Rotational levels of ²⁰⁸Pb¹²C up to J = 80

For the ³Σ⁻ state of ²⁰⁸Pb¹²C, with electron spin ignored, let ρ = r/(2.196 Å) > 0 be the scaled bond length and z = 1 − 1/ρ. At rotational quantum number J, in cm⁻¹,

H_J = 0.3081(−d²/dρ² + J(J + 1)/ρ²) + V, V = 258600z² − 233000z³ − 254000z⁴ − 374000z⁵ + 6700000z⁶.

The constant B = 0.3081 belongs to the reduced mass 11.345 u. V was fitted to B3LYP/def2-TZVPP energies from 1.94 to 2.60 Å (rms error 2 cm⁻¹ about its unrounded minimum) and made to keep a single well outside that range; the rounded numbers define H_J.

Bound the lowest eigenvalue E(J) for J ≤ 80, and the rotational constant B₀ = 0.3081⟨1/ρ²⟩ of the J = 0 state. All claims are about this model, not about experiment.

Bounds, including the coefficients of linear ones, the range of B₀'s percentage change and any figure marked "at least", are rounded outwards (lower ones down, upper ones up). Gaps and percentages come from the printed numbers.

By Sturm's theorem V ≥ 204780z² for all z < 1. The right side is Kratzer's potential, 204780/ρ² − 409560/ρ + 204780. Its 1/ρ² term joins the centrifugal one, leaving a Coulomb problem at any J. With g = 204780/0.3081 = 664654.333 and n = ½ + √(g + (J + ½)²),

E(J) ≥ 204780·(1 − g/n²).

At J = 0, n = 815.763505 and E ≥ 251.0; at J = 80, n = 819.728041 and E ≥ 2224.6. The curve 205000(z − 0.0002)² − 1, also under V and with its own g = 665368.387, gives a lower bound β on the next level when n is raised by 1.

Trial functions ρ^p exp(−bρ) have rational moments. For J = 0 take p = 914.7 and b = 913, so that (1829.4 − k)⟨zᵏ⁺¹⟩ = (3.4 − 2k)⟨zᵏ⟩ + k⟨zᵏ⁻¹⟩ and ⟨z⟩ = 0.00186, ⟨z²⟩ = 0.000548349, ⟨z³⟩ = 1.85×10⁻⁶, ⟨z⁴⟩ = 8.98×10⁻⁷, ⟨z⁵⟩ = 1.80×10⁻⁹ and ⟨z⁶⟩ = 2.45×10⁻⁹. The kinetic energy is 0.3081·913²/1828.4 = 140.463 and ⟨V⟩ = 141.803 − 0.432 − 0.228 − 0.001 + 0.016. The sum ε, rounded up below, is an upper bound, and with the variance σ² Temple's lower bound is ε − σ²/(β − ε).

J | Kratzer's bound | p | b | ε | σ² | β | Temple's bound
0 | 251.0 | 914.7 | 913 | 281.63 | 54.2 | 750.6 | 281.50
20 | 380.1 | 914.1 | 912 | 410.56 | 54.6 | 879.2 | 410.43
40 | 754.1 | 913.5 | 910 | 784.34 | 54.4 | 1251.7 | 784.22
60 | 1370.4 | 911.7 | 906 | 1400.83 | 54.8 | 1865.5 | 1400.70
80 | 2224.6 | 908.7 | 900 | 2256.45 | 55.5 | 2716.2 | 2256.32

At J = 80 the gap between the bounds, relative to the rotational energy 1975, is 1.6% with Kratzer's curve (300 ms) and 0.0066% with Temple's (60 ms, given β). Mixing in the powers ρ^(p−2) to ρ^(p+2) gives [2256.413747, 2256.413780], or 1.7×10⁻⁶% (3 ms, given β, p and b), and with ρ^(p−4) to ρ^(p+4) the gap is 5.1×10⁻⁸% (6 ms). Those nine functions give 281.589706 ≤ E(0) ≤ 281.589707, 410.522779 ≤ E(20) ≤ 410.522780, 784.307160 ≤ E(40) ≤ 784.307161, 1400.790988 ≤ E(60) ≤ 1400.790989 and 2256.413774 ≤ E(80) ≤ 2256.413775.

H_J is linear in λ = J(J + 1), so E is a minimum of linear functions and concave in λ. It lies above the chord from λ = 0 to 6480, and below the line given by the J = 0 trial function, whose ⟨1/ρ²⟩ is 1826²/(1829.4·1828.4). For all 81 values of J at once,

281.589 + 0.304756λ ≤ E(J) ≤ 281.63 + 0.307124λ.

At J = 40 (λ = 1640) this reads 781.38884 ≤ E ≤ 785.31336. The chord loses 2.9 there, against 30 for Kratzer's curve.

B₀ is the slope at λ = 0, so it lies between the slopes of the chords on either side. The operator is just as well defined for the unphysical λ = ±¼. Thirteen functions give E ≥ 281.512921573 at λ = −¼, E ≤ 281.589706078 at 0 and E ≥ 281.666490536 at ¼, so 0.30713783 ≤ B₀ ≤ 0.30713802. Zero-point motion thus changes the rotational constant of ²⁰⁸Pb¹²C by −0.3123% to −0.3122%. Dunham's first-order estimate, with ω = 2√(0.3081·258600) and a₁ = −233000/258600 − 2, is B + 3B²(1 + a₁)/ω = 0.30714105, too high by at least 3.0×10⁻⁶.

Concavity also makes the rigid rotor E(0) + B₀λ an upper bound. Its certified excess, beside the usual centrifugal estimate (0.3081²/258600)λ², is:

J | excess | estimate
20 | [0.064814, 0.064897] | 0.0647520
40 | [0.98858, 0.98890] | 0.98729
60 | [4.92317, 4.92388] | 4.91719
80 | [15.4290, 15.4304] | 15.4136

At J = 80 the estimate is too low by at least 0.015.

Gaps and ratios use the printed bounds unless stated. Intermediate decimals and uncertified values are each rounded from full precision.